The order of the low levels of two electrons on three charges 5/4 (equilateral triangle, R = 1.25 bohr)

Two electrons move in the continuum around fixed point charges: X(1), X(2) and X(3) form an equilateral triangle of side R, where R = 1.25. In atomic units Ĥ = h₁ + h₂ + 1/r₁₂, with h = −∇²/2 − (5/4)/r_X(1) − (5/4)/r_X(2) − (5/4)/r_X(3). Energies omit the Coulomb energy among the centres, 3·(25/16)/1.25 = 3.75. The point group is D3h, with X(1) at (0.72, 0, 0), X(2) at (−0.36, 0.63, 0) and X(3) at (−0.36, −0.63, 0). Levels are numbered 1¹A₁′, 2¹A₁′, … in each sector. How much of their order can be proved?

Bounds are rounded outwards (lower ones down, upper ones up). Gaps come from the printed numbers.

The states of h below −0.33 are counted by the eigenvalues above 1 of its Birman–Schwinger kernel. Expanding that in 1518 Sturmians, with a bound on the rest, shows that eigenvalue number 31 is at most 0.943, so there are only 30: 7×a₁′ + 6×e′ + 4×a₂″ + 3×e″ + a₂′. Gaussian orbitals |i⟩ approximate those, and 2×e′ + e″ + 2×a₁′ + a₂″ more allow for correlation. Bounds on their residuals prove h ≥ Σ eᵢ|i⟩⟨i| − 0.33(1 − P), where P projects on all 39. These are the main ones used below, with their radius about the centre of charge and their e:

orbital | √⟨r²⟩ | e
1a₁′ | 0.996 | −3.1139
1e′ | 1.50 | −1.7909
1a₂″ | 1.87 | −1.3893
2a₁′ | 2.66 | −1.1297
2e′ | 2.9 | −0.8320
1e″ | 3.1 | −0.7606
3e′ | 3.6 | −0.7588
3a₁′ | 3.1 | −0.7537
2a₂″ | 4.2 | −0.6694
4a₁′ | 5.2 | −0.5769

Without repulsion a configuration has its bare energy, the sum of its e. A state with an electron outside P is only known to lie above −3.1139 − 0.33 = −3.4439, a ceiling on every bound from these orbitals. Bazley's projection restores part of the repulsion: by Cauchy–Schwarz, 1/r₁₂ is at least the operator that is (Q r₁₂ Q)⁻¹ on a set Q of configurations and 0 elsewhere, so that replacement lowers every level. Here Q holds all 1521 products, and the true Ĥ in the same space gives upper bounds (16 s). Each gap is relative to the level's distance below the one-electron ion at −3.113.

level | leading configuration (uncertified) | its bare energy | lower | upper | gap
1¹A₁′ | (1a₁′)² 97% | −3.1139 − 3.1139 = −6.2278 | −5.341 | −5.300 | 1.9%
1³E′ | 1a₁′ 1e′ 98% | −3.1139 − 1.7909 = −4.9048 | −4.321 | −4.310 | 0.92%
1¹E′ | 1a₁′ 1e′ 90% | −3.1139 − 1.7909 = −4.9048 | −4.125 | −4.083 | 4.3%
1³A₂″ | 1a₁′ 1a₂″ 96% | −3.1139 − 1.3893 = −4.5032 | −3.984 | −3.975 | 1.0%
1¹A₂″ | 1a₁′ 1a₂″ 89% | −3.1139 − 1.3893 = −4.5032 | −3.908 | −3.888 | 2.6%
1³A₁′ | 1a₁′ 2a₁′ 95% | −3.1139 − 1.1297 = −4.2436 | −3.844 | −3.839 | 0.69%
2¹A₁′ | 1a₁′ 2a₁′ 87% | −3.1139 − 1.1297 = −4.2436 | −3.797 | −3.780 | 2.5%
2³E′ | 1a₁′ 2e′ 60% | −3.1139 − 0.8320 = −3.9459 | −3.592 | −3.583 | 1.9%
2¹E′ | 1a₁′ 2e′ 79% | −3.1139 − 0.8320 = −3.9459 | −3.579 | −3.564 | 3.3%
3³E′ | 1a₁′ 3e′ 60% | −3.1139 − 0.7588 = −3.8727 | −3.554 | −3.545 | 2.1%
3¹E′ | 1a₁′ 3e′ 74% | −3.1139 − 0.7588 = −3.8727 | −3.543 | −3.528 | 3.6%
1³E″ | 1a₁′ 1e″ 85% | −3.1139 − 0.7606 = −3.8745 | −3.538 | −3.529 | 2.2%
1¹E″ | 1a₁′ 1e″ 84% | −3.1139 − 0.7606 = −3.8745 | −3.537 | −3.527 | 2.4%
2³A₁′ | 1a₁′ 3a₁′ 84% | −3.1139 − 0.7537 = −3.8676 | −3.533 | −3.524 | 2.2%
3¹A₁′ | 1a₁′ 3a₁′ 83% | −3.1139 − 0.7537 = −3.8676 | −3.532 | −3.522 | 2.4%
2³A₂″ | 1a₁′ 2a₂″ 82% | −3.1139 − 0.6694 = −3.7833 | −3.509 | −3.503 | 1.5%
2¹A₂″ | 1a₁′ 2a₂″ 68% | −3.1139 − 0.6694 = −3.7833 | −3.492 | −3.480 | 3.3%
3³A₁′ | 1a₁′ 4a₁′ 81% | −3.1139 − 0.5769 = −3.6908 | −3.465 | −3.459 | 1.7%

The same calculation puts every other level at −3.451 or above, so exactly 5·1 + 4·2 + 5·3 + 4·6 = 52 states lie lower, counting each level's spin and spatial degeneracy. The proved order is 1¹A₁′ < 1³E′ < 1¹E′ < 1³A₂″ < 1¹A₂″ < 1³A₁′ < 2¹A₁′ < 2³E′ < 2¹E′ < 3³E′ < {3¹E′, 1³E″, 1¹E″, 2³A₁′, 3¹A₁′} < 2³A₂″ < 2¹A₂″ < 3³A₁′, with overlapping enclosures in braces.

Separate Temple–Lehmann bounds with correlated Gaussians narrow 1¹A₁′ to [−5.30399361, −5.30399155], 1³E′ to [−4.3118957, −4.3118428], 1¹E′ to [−4.090507, −4.090348] and 2¹A₁′ to [−3.78335, −3.78324].

Where one configuration makes up at least half of both a triplet and a singlet of the same symmetry, the best of these enclosures test Hund's rule. The means are those of the pure configuration in each spin:

configuration | levels | ⟨r₁₂⟩ | ⟨1/r₁₂⟩ | singlet − triplet | lower level
1a₁′ 1e′ | 1³E′, 1¹E′ | 1.87, 1.43 | 0.620, 0.941 | [0.2213358, 0.2215477] | triplet
1a₁′ 1a₂″ | 1³A₂″, 1¹A₂″ | 2.08, 1.83 | 0.561, 0.709 | [0.067, 0.096] | triplet
1a₁′ 2a₁′ | 1³A₁′, 2¹A₁′ | 2.67, 2.62 | 0.432, 0.526 | [0.05565, 0.06076] | triplet
1a₁′ 2e′ | 2³E′, 2¹E′ | 2.88, 2.86 | 0.417, 0.450 | [0.004, 0.028] | triplet
1a₁′ 3e′ | 3³E′, 3¹E′ | 3.49, 3.47 | 0.346, 0.384 | [0.002, 0.026] | triplet
1a₁′ 1e″ | 1³E″, 1¹E″ | 3.04, 3.03 | 0.387, 0.401 | [−0.008, 0.011] | undecided
1a₁′ 3a₁′ | 2³A₁′, 3¹A₁′ | 3.06, 3.05 | 0.385, 0.398 | [−0.008, 0.011] | undecided
1a₁′ 2a₂″ | 2³A₂″, 2¹A₂″ | 4.04, 4.01 | 0.306, 0.340 | [0.011, 0.029] | triplet